Hydrogen in a spherical cavity with a harmonic potential: local-energy bounds

In atomic units, H = −½∇² − 1/r + 0.005r² acts in the 3D continuum region r < 6, with ψ = 0 at r = 6. Bound E, the lowest level with ℓ = 0, from both sides. Levels are counted within that sector.

Bounds, including intermediate ones, are rounded outwards (lower ones down, upper ones up). Gaps and shortfalls come from the printed numbers.

The term 0.005r² is at least 0. Removing the wall at r = 6 lowers every level, to the Coulomb level n = 1, so E ≥ −1²/(2·1²) = −0.5000. The tangent 1/r ≤ (1/8)/r² + 2 turns the empty cavity's Bessel order 1/2 into 0. That function's first positive zero exceeds 2.404, so E ≥ 2.404²/72 − 2 ≥ −1.920.

Put r = 6x and write the radial function as f(x). On 0 < x < 1,
  Hf = [−25x f″ − 50f′ − (300 − 324x³)f]/(1800x).
The boundary condition is f(1) = 0. If f > 0 inside, E lies between the extremes of the local energy e = Hf/f (Barta). For e to stay finite, f needs f′(0) = −6f(0) (the cusp) and f″(1) = −2f′(1).

For f = a₀ + a₁x + a₂x² + a₃x³ that means 6a₀ + a₁ = 0, a₀ + a₁ + a₂ + a₃ = 0 and a₁ + 3a₂ + 6a₃ = 0, so f = 1 − 6x + 8x² − 3x³ = (1 − x)(1 − 5x + 3x²). It has a zero between 0 and 1/2, since f(1/2) = −3/8, and gives no bound.

Degree 6 allows:
  f = (1 − x)(26 − 130x + 300x² − 361x³ + 218x⁴ − 52x⁵) = 26 − 156x + 430x² − 661x³ + 579x⁴ − 270x⁵ + 52x⁶,
  f′ = −156 + 860x − 1983x² + 2316x³ − 1350x⁴ + 312x⁵,
  f″ = 860 − 3966x + 6948x² − 5400x³ + 1560x⁴,
  1800x·Hf = −17700x + 69300x² − 82776x³ − 21744x⁴ + 165720x⁵ − 229764x⁶ + 187596x⁷ − 87480x⁸ + 16848x⁹,
  e = (−1475 + 4300x − 2598x² − 4410x³ + 9400x⁴ − 9747x⁵ + 5886x⁶ − 1404x⁷)/(3900 − 19500x + 45000x² − 54150x³ + 32700x⁴ − 7800x⁵).
Expand both polynomials in x^j(1 − x)^(7 − j):
j | numerator | denominator | ratio
0 | −1475 | 3900 | −0.378
1 | −6025 | 7800 | −0.772
2 | −7773 | 9900 | −0.785
3 | −4525 | 14850 | −0.305
4 | 155 | 12600 | 0.012
5 | −462 | 4800 | −0.096
6 | −563 | 1200 | −0.469
7 | −48 | 150 | −0.320
The denominators are positive, so f has no other zero and e is a weighted mean of the ratios. Rows 2 and 4, rounded outwards, prove −0.786 ≤ E ≤ 0.013. Subdivision sharpens that to −0.546 ≤ E ≤ −0.205, with e least near x = 0.28.

Degree 8 does better:
  f = (1 − x)(55 − 275x + 681x² − 1054x³ + 1070x⁴ − 692x⁵ + 258x⁶ − 42x⁷) = 55 − 330x + 956x² − 1735x³ + 2124x⁴ − 1762x⁵ + 950x⁶ − 300x⁷ + 42x⁸,
  f′ = −330 + 1912x − 5205x² + 8496x³ − 8810x⁴ + 5700x⁵ − 2100x⁶ + 336x⁷,
  f″ = 1912 − 10410x + 25488x² − 35240x³ + 28500x⁴ − 12600x⁵ + 2352x⁶,
  1800x·Hf = −44400x + 233700x² − 523680x³ + 577380x⁴ − 159156x⁵ − 427140x⁶ + 702576x⁷ − 583488x⁸ + 307800x⁹ − 97200x¹⁰ + 13608x¹¹,
  e = (−3700 + 15775x − 27865x² + 20250x³ + 6987x⁴ − 28608x⁵ + 29940x⁶ − 18684x⁷ + 6966x⁸ − 1134x⁹)/(8250 − 41250x + 102150x² − 158100x³ + 160500x⁴ − 103800x⁵ + 38700x⁶ − 6300x⁷).
Expand both polynomials in x^j(1 − x)^(9 − j):
j | numerator | denominator | ratio
0 | −3700 | 8250 | −0.4485
1 | −17525 | 33000 | −0.5311
2 | −34865 | 69150 | −0.5042
3 | −43905 | 94950 | −0.4624
4 | −39478 | 86550 | −0.4561
5 | −27148 | 54450 | −0.4986
6 | −12297 | 24750 | −0.4968
7 | −3557 | 7650 | −0.4650
8 | −734 | 1500 | −0.4893
9 | −73 | 150 | −0.4867
Rows 1 and 0, rounded outwards, prove −0.5311 ≤ E ≤ −0.4484. Subdivision sharpens that to −0.4930 ≤ E ≤ −0.4484, with e least near x = 0.27.

The next level in the sector is Δ ≈ 0.560 higher. Polynomials fitted to flatten e about a numerical solution's energy, checked exactly, give:
degree | lower | upper | gap/Δ | seconds
5 | −0.80 | 0.12 | 1.6 | 0.01
7 | −0.508 | −0.446 | 0.11 | 0.01
9 | −0.4866 | −0.4839 | 0.0048 | 0.02
11 | −0.485369 | −0.485284 | 1.5e-4 | 0.02
14 | −0.48532630 | −0.48532601 | 5.2e-7 | 0.03

At E ≈ −0.4853 the eigenfunction's series begins 1 − 6x + 17.8x² − 35.3x³ + 53.0x⁴ − 64.9x⁵, and f/55 begins 1 − 6x + 17.4x² − 31.5x³ + 38.6x⁴ − 32.0x⁵. The printed f of degree 8 has ⟨r⟩ ≈ 1.432, against 1.436 for the eigenfunction (both uncertified). Its bounds are 0.080 Δ apart, while its mean energy is only 4.9e-5 Δ above E (from unrounded values). The comparison bounds fall short of the best upper bound by 0.026 Δ (free atom) and 2.6 Δ (inverse-square tangent).

The sector's lowest level of H + g/r is concave in g, with slope ⟨1/r⟩. Local-energy bounds put it above −0.3870 at g = 0.1, above −0.5929 at g = −0.1 and below −0.4853 at g = 0. The two chords give 0.983 ≤ ⟨1/r⟩ ≤ 1.076.